Ground-state bootstrap of a Fermi–Pasta–Ulam–Tsingou chain with fixed ends

On the whole of ℝ³, with ħ = 1, H = ½(p_x² + p_y² + p_z²) + V and
  V = −[x² + (y − x)² + (z − y)² + z²] + 0.5[x⁴ + (y − x)⁴ + (z − y)⁴ + z⁴].
Bound the ground energy E₀ on both sides.

Bounds, including derived ones, are rounded outwards (lower ones down, upper ones up). Widths, growth factors and percentages come from the printed numbers.

Expanded, V = x⁴ − 2x³y + 3x²y² − 2xy³ + y⁴ − 2y³z + 3y²z² − 2yz³ + z⁴ − 2x² + 2xy − 2y² + 2yz − 2z². The ground state is invariant under (x, y, z) → (−x, −y, −z) and (x, z) → (z, x). The partial derivatives of V are
  V_x = 4x³ − 6x²y + 6xy² − 2y³ − 4x + 2y
  V_y = −2x³ + 6x²y − 6xy² + 4y³ − 6y²z + 6yz² − 2z³ + 2x − 4y + 2z
  V_z = −2y³ + 6y²z − 6yz² + 4z³ + 2y − 4z
Stationarity, ⟨[H, O]⟩ = 0, gives
  O = xp_x: ⟨p_x²⟩ = 4⟨x⁴⟩ − 6⟨x³y⟩ + 6⟨x²y²⟩ − 2⟨xy³⟩ − 4⟨x²⟩ + 2⟨xy⟩
  O = yp_y: ⟨p_y²⟩ = −2⟨x³y⟩ + 6⟨x²y²⟩ − 6⟨xy³⟩ + 4⟨y⁴⟩ − 6⟨y³z⟩ + 6⟨y²z²⟩ − 2⟨yz³⟩ + 2⟨xy⟩ − 4⟨y²⟩ + 2⟨yz⟩
  O = xp_y − yp_x: −2⟨x⁴⟩ + 2⟨x³y⟩ − 2⟨xy³⟩ − 6⟨xy²z⟩ + 6⟨xyz²⟩ − 2⟨xz³⟩ + 2⟨y⁴⟩ + 2⟨x²⟩ + 2⟨xz⟩ − 2⟨y²⟩ = 0
  O = yp_z − zp_y: 2⟨x³z⟩ − 6⟨x²yz⟩ + 6⟨xy²z⟩ − 2⟨y⁴⟩ + 2⟨y³z⟩ − 2⟨yz³⟩ + 2⟨z⁴⟩ − 2⟨xz⟩ + 2⟨y²⟩ − 2⟨z²⟩ = 0
So E₀ = ⟨ε⟩, with ε = 3x⁴ − 6x³y + 9x²y² − 6xy³ + 3y⁴ − 6y³z + 9y²z² − 6yz³ + 3z⁴ − 4x² + 4xy − 4y² + 4yz − 4z².

Every state has ⟨O†O⟩ ≥ 0, and the ground state also has ⟨O†[H, O]⟩ ≥ 0, as O cannot lower its energy. For O = ∂_x + W, with a polynomial W, these are ⟨P⟩ ≥ 0 and ⟨N⟩ ≥ 0, where
  P = xV_x + W² − W_x, N = ½V_xx − 2WV_x + 0.5|∇W|², and likewise in the other variables.

From below:
  O = ∂_x + 0.6x − 0.3y − 0.1z: P₁ = 4x⁴ − 6x³y + 6x²y² − 2xy³ − 3.64x² + 1.64xy − 0.12xz + 0.09y² + 0.06yz + 0.01z² − 0.6
  O = ∂_y − 0.3x + 0.7y − 0.3z: P₂ = −2x³y + 6x²y² − 6xy³ + 4y⁴ − 6y³z + 6y²z² − 2yz³ + 0.09x² + 1.58xy + 0.18xz − 3.51y² + 1.58yz + 0.09z² − 0.7
  O = ∂_z − 0.1x − 0.3y + 0.6z: P₃ = −2y³z + 6y²z² − 6yz³ + 4z⁴ + 0.01x² + 0.06xy − 0.12xz + 0.09y² + 1.64yz − 3.64z² − 0.6
  ε − 0.5P₁ − 0.5P₂ − 0.5P₃ = x⁴ − 2x³y + 3x²y² − 2xy³ + y⁴ − 2y³z + 3y²z² − 2yz³ + z⁴ − 2.23x² + 2.36xy + 0.03xz − 2.335y² + 2.36yz − 2.23z² + 0.95
This equals −1.6 + vᵀGv, where the positive pivots of G's Gaussian elimination show that it is a sum of squares:
  v = (z², yz, y², xz, xy, x², 1), G = [1, −1, 0.5, 0, −0.02, −0.01, −1.115; −1, 2, −1, 0.02, 0.03, −0.02, 1.18; 0.5, −1, 1, −0.03, −1, 0.5, −1.1675; 0, 0.02, −0.03, 0.02, 0.02, 0, 0.015; −0.02, 0.03, −1, 0.02, 2, −1, 1.18; −0.01, −0.02, 0.5, 0, −1, 1, −1.115; −1.115, 1.18, −1.1675, 0.015, 1.18, −1.115, 2.55], pivots ≈ 1.0, 1.0, 0.50, 0.019, 0.039, 0.49, 0.026
Hence E₀ ≥ −1.6.

From above:
  O = ∂_x + 2.5x − 0.1y: N₄ = −20x⁴ + 30.8x³y − 31.2x²y² + 11.2xy³ − 0.4y⁴ + 26x² − 16.8xy + 3.4y² + 1.13
  O = ∂_y − 0.1x + 3.6y − 0.1z: N₅ = −0.4x⁴ + 15.6x³y − 0.4x³z − 44.4x²y² + 1.2x²yz + 44xy³ − 2.4xy²z + 1.2xyz² − 0.4xz³ − 28.8y⁴ + 44y³z − 44.4y²z² + 15.6yz³ − 0.4z⁴ + 3.4x² − 21.2xy + 0.8xz + 34.8y² − 21.2yz + 3.4z² + 4.49
  O = ∂_z − 0.1y + 2.5z: N₆ = −0.4y⁴ + 11.2y³z − 31.2y²z² + 30.8yz³ − 20z⁴ + 3.4y² − 16.8yz + 26z² + 1.13
  −ε − 0.16N₄ − 0.113N₅ − 0.16N₆ = 0.2452x⁴ − 0.6908x³y + 0.0452x³z + 1.0092x²y² − 0.1356x²yz − 0.764xy³ + 0.2712xy²z − 0.1356xyz² + 0.0452xz³ + 0.3824y⁴ − 0.764y³z + 1.0092y²z² − 0.6908yz³ + 0.2452z⁴ − 0.5442x² + 1.0836xy − 0.0904xz − 1.0204y² + 1.0836yz − 0.5442z² − 0.86897
This equals −1.65 + vᵀGv:
  v = (z², yz, y², xz, xy, x², 1), G = [0.2452, −0.3454, 0.17, 0.0226, −0.04, −0.025, −0.2721; −0.3454, 0.6692, −0.382, −0.0278, 0.13, −0.04, 0.5418; 0.17, −0.382, 0.3824, 0.0056, −0.382, 0.17, −0.5102; 0.0226, −0.0278, 0.0056, 0.05, −0.0278, 0.0226, −0.0452; −0.04, 0.13, −0.382, −0.0278, 0.6692, −0.3454, 0.5418; −0.025, −0.04, 0.17, 0.0226, −0.3454, 0.2452, −0.2721; −0.2721, 0.5418, −0.5102, −0.0452, 0.5418, −0.2721, 0.78103], pivots ≈ 0.25, 0.18, 0.15, 0.048, 0.026, 0.0096, 0.037
Hence E₀ ≤ 1.65.

Give weight 1 to x, y and z and weight 2 to each momentum. Both conditions, for all O up to a total weight, and stationarity, for products of two such O, form a semidefinite program in the moments. Its least and greatest ⟨H⟩ bound E₀, and its duals are checked exactly. The width between the bounds is relative to the zero-point energy, E₀ − min V ≈ 2.36.

constraints | free moments | lower | upper | width | seconds
⟨V⟩ with position moments only | 13 | −2.0001 | none | — | 0.04
weight 2, without ⟨O†[H, O]⟩ ≥ 0 | 12 | −1.50 | none | — | 0.05
weight 2 (13 operators) | 12 | −1.50 | 1.14 | 1.1 | 0.09
weight 3 (32 operators) | 32 | 0.310 | 0.83 | 0.22 | 0.2
weight 4 (71 operators) | 65 | 0.3598 | 0.407 | 0.020 | 1
weight 5 (140 operators) | 129 | 0.361131 | 0.36171 | 2.5×10⁻⁴ | 10
weight 6 (259 operators) | 225 | 0.3611587 | 0.3611652 | 2.8×10⁻⁶ | 99

Trial states give E₀ ≤ 0.66 (Hartree product) and E₀ ≤ 0.3611610 (24 oscillator states a variable). The bootstrap's upper bound passes the first at weight 4.

With constraints left out at weight 4, each bound's distance from the opposite end of the best interval, [0.3611587, 0.3611610], grows by the factor in brackets:

restriction | lower | upper
no product of two momenta | 0.3520 (×6.7) | 0.456 (×2.1)
no O above weight 2 mixes three variables | 0.3592 (×1.4) | 0.419 (×1.3)
⟨O†[H, O]⟩ ≥ 0 only to weight 3, stationarity kept | 0.310 (×38) | 0.83 (×10)
⟨O†O⟩ only to weight 3 | 0.315 (×34) | 0.71 (×7.6)
no O of weight 4 acts on y | 0.340 (×16) | 0.67 (×6.7)

The same constraints bound other means. The further columns are uncertified.

mean of | certified at weight 4 | a loose optimum at weight 2, without ⟨O†[H, O]⟩ ≥ 0 | Hartree product state
x² | [0.520, 0.552] | 1.071 | 0.42
y² | [0.497, 0.565] | 1.05 | 0.26
xy | [0.197, 0.243] | 0.49 | 0 within 10⁻⁴
xz | [0.097, 0.150] | 0.31 | 0 within 10⁻⁴
x⁴ | [0.672, 0.724] | 1.148 | 0.42
p_x² | [0.648, 0.690] | 0.30 | 0.67

The loose optimum has ⟨x⁴⟩/⟨x²⟩² = 1.00, as if |x| took a single value, while the true ratio is in [2.20, 2.68]. The variance of y is at least 0.497, so the dipole sum rule makes its polarizability at least 4 × 0.497² ≥ 0.988. A Gaussian with variances 0.36, 0.27 and 0.36 gives E₀ ≤ 0.757, above the best upper bound by 17% of the zero-point energy.